Quantum Max Cut on a graph with 6 vertices and 8 edges

On 6 qubits, hᵢⱼ = (1 − SWAPᵢⱼ)/2 projects on a singlet. Bound the top eigenvalue λ of Σ hᵢⱼ over the 8 edges 1–2, 1–3, 2–3, 2–5, 3–4, 4–5, 4–6, 5–6.

Bounds are rounded outwards (lower ones down, upper ones up). Percentages come from the printed bounds, and the share of λ that the matching achieves is rounded down.

Any state's score bounds λ from below. A maximum cut, {1,3,5,6} | {2,4}, misses 1–3, 5–6, and scores 6/2 as a product state. Singlets on the matching 1–3, 2–5, 4–6 leave 1/4 on the other edges, and score 3 + 5/4 = 4.25.

From above, a star of d edges has Σh ≤ (d+1)/2, so the positive parts of 2⟨h⟩ − 1 form a fractional matching. Its dual, yᵢ + yⱼ ≥ 1 with y = 1/2 on every vertex, gives λ ≤ (8 + 3)/2 = 5.5.

Squares of Hermitian operators are nonnegative, and expand by h² = h and {hᵢⱼ, hᵢₖ} = (hᵢⱼ + hᵢₖ − hⱼₖ)/2. Images are under the 4 symmetries generated by (2 3)(4 5) and (1 6)(2 4)(3 5).
  (4 − 2h₁₂ − h₂₃ − 3h₂₅)² = 16 − 8h₁₂ − 4.5h₂₃ − 10.5h₂₅ − h₁₃ − 3h₁₅ − 1.5h₃₅, weight 1, 4 images
  (3 − 2(h₁₂ + h₁₃ + h₂₃))² = 9 − 6(h₁₂ + h₁₃ + h₂₃), weight 2, 2 images
The weighted sum is ≥ 0, with constant 4×16 + 2×2×9 = 100. Dropping non-edges, each coefficient of −h should reach 21:
  1–2, 1–3, 4–6, 5–6: 8 + 1 + 2×6 = 21
  2–3, 4–5: 2×4.5 + 2×6 = 21
  2–5, 3–4: 2×10.5 = 21
So λ ≤ 100/21 < 4.7620.

Diagonalization certifies 4.53208 ≤ λ ≤ 4.53209. Measured from the lower end, the stars are 21% off and these squares 5.1%. At level k of a hierarchy, a semidefinite program finds the best sum of squares of degree-k polynomials in Paulis or swaps:
  Pauli level 1 (6 moments): λ ≤ 5.7501, 27% off
  swap level 1 (23 moments): λ ≤ 4.5477, 0.34% off
  Pauli level 2 (23 moments): λ ≤ 4.53209, <0.001% off
  swap level 2 (31 moments, 0.1 s): λ ≤ 4.53209, <0.001% off

Uncertified ⟨h⟩ at swap level 1 (in brackets, the top eigenstate), for one edge of each symmetry class: 0.57 (0.59) on 1–2, 0.31 (0.28) on 2–3, 0.82 (0.81) on 2–5. The relaxation puts 4.037 on the 10 pairs within {1…5}, where a total spin ≥ 1/2 allows (5 − 1)(5 + 3)/8 = 4. That constraint with its symmetry images gives 4.53209, closing over 99% of the gap.

Total spin 3 scores 0. For each lower total spin S, the top eigenvalue, and its bound from swap level 1 with ⟨hS²⟩ = S(S+1)⟨h⟩ imposed:
  S = 2, irrep [5,1], dimension 6 − 1 = 5: 2.5; bound 2.501
  S = 1, irrep [4,2], dimension 15 − 6 = 9: x/2 ≈ 4.121, where x⁴ − 21x³ + 154x² − 456x + 440 = 0; bound 4.156
  S = 0, irrep [3,3], dimension 20 − 15 = 5: x/2 ≈ 4.532, where x³ − 18x² + 96x − 136 = 0; bound 4.533
Only S = 0 has a bound reaching λ.

By the printed squares alone, the matching achieves 4.25/4.7620 ≥ 89.2% of λ.